XY star of six spins with a mode that reaches two spins

With Pauli matrices X, Y, Z, and no cut-off on the quanta, whose energy is the unit,
H = h + a†a + gV(a + a†), g = 0.5,
h = −0.5(X₁X₂ + Y₁Y₂ + X₁X₃ + Y₁Y₃ + X₁X₄ + Y₁Y₄ + X₁X₅ + Y₁Y₅ + X₁X₆ + Y₁Y₆),
V = X₂ + X₃.
Enclose the lowest energy E.

Bounds, which may include a small safety margin, are rounded outwards (lower ones down, upper ones up). Gaps come from the printed numbers.

h has the lowest level −3.000. With |A|² = A†A, dropping |a + gV|² leaves h − 0.25V² ≥ −3.882, where
V² = 2 + 2X₂X₃.
The bound ignores the commutators
C = [h, V] = i(Y₁Z₂ + Y₁Z₃),
D = [V, C] = 2(Y₁Y₂ + Y₁Y₃),
C†C = 2 + 2Z₂Z₃.

Eigenstates have ⟨[H, Va]⟩ = ⟨(C − V)a − gV²⟩ = 0. Adding cg times this and its adjoint turns the square into |a + g(1 − c)V − gcC|², and leaves h − g²[(1 + c²)V² − c(1 − c)D + c²C†C]. Its lowest level, a lower bound on E for any c, is at least −3.873 at c = 0.03, −3.868 at 0.05, −3.863 at 0.1, −3.868 at 0.15 and −3.881 at 0.2 (near the best of eleven values tried, 10 ms in all). For c = 0.1 the operator is
h − 0.2525V² + 0.0225D − 0.0025C†C = −0.51 − 0.5(X₁X₂ + X₁X₃ + X₁X₄ + Y₁Y₄ + X₁X₅ + Y₁Y₅ + X₁X₆ + Y₁Y₆) − 0.455(Y₁Y₂ + Y₁Y₃) − 0.505X₂X₃ − 0.005Z₂Z₃.

The adiabatic bound works with the coordinate q = (a + a†)/2 instead. The zero-point energy of an oscillator of frequency κ gives a†a ≥ (1 − κ²)q² − (1 − κ)/2, and what is left can be minimized at each q. The lowest level of h + qV is concave in q, so it lies above its chords, and its slope is at most 2 in size. At q = 0, ±0.2, …, ±1.2 it is at least −3.001, −3.276, −3.645, −4.026, −4.413, −4.803, −5.195. With κ = 0.25 the worst piece is −2.843 − 1.96q + 0.9375q² − 0.375, at q ≈ 1.045, so E ≥ −4.243. A finer and wider grid gives −4.242 at κ = 0.25, and a coherent state at q = 1 gives E ≤ −3.802.

Ritz gives −3.492 with 1 quantum, −3.698 with 2, −3.8088 with 4 and −3.8182421 with 8. From below, E ≥ x if every 64×64 pivot Fₙ = h + n − x − (n + 1)g²VFₙ₊₁⁻¹V is positive, where a completed square shows Fₙ ≥ n/2 for large n. With that and Ritz at 18 quanta, E is in [−3.8182481, −3.8182480] (60 ms). Relative to the shift from h's level (≈ 0.818) the gaps are 7.8% (square), 5.5% (commutator) and 52% (adiabatic).

uncertified means | h | V² | D | C†C
lowest level at c = 0 | −2.95 | 3.73 | 1.50 | 1.46
at c = 0.1 | −2.93 | 3.78 | 1.34 | 1.50
Ritz state, with ⟨a†a⟩ ≈ 0.91 | −2.87 | 3.86 | 0.94 | 1.91

As g varies, with the lower bounds on the left:
g | square | commutator (c) | adiabatic (κ) | E | coherent state
0.125 | −3.051 | −3.048 (0.15) | −3.159 (0.8) | [−3.041, −3.040] | −3.000
0.25 | −3.208 | −3.198 (0.15) | −3.435 (0.55) | [−3.174, −3.173] | −3.117
0.375 | −3.481 | −3.466 (0.1) | −3.790 (0.35) | [−3.426, −3.425] | −3.391
0.5 | −3.882 | −3.863 (0.1) | −4.242 (0.25) | [−3.819, −3.818] | −3.802
0.75 | −5.076 | −5.058 (0.05) | −5.491 (0.1) | [−5.022, −5.021] | −5.018
1 | −6.791 | −6.775 (0.05) | −7.234 (0.05) | [−6.750, −6.749] | −6.748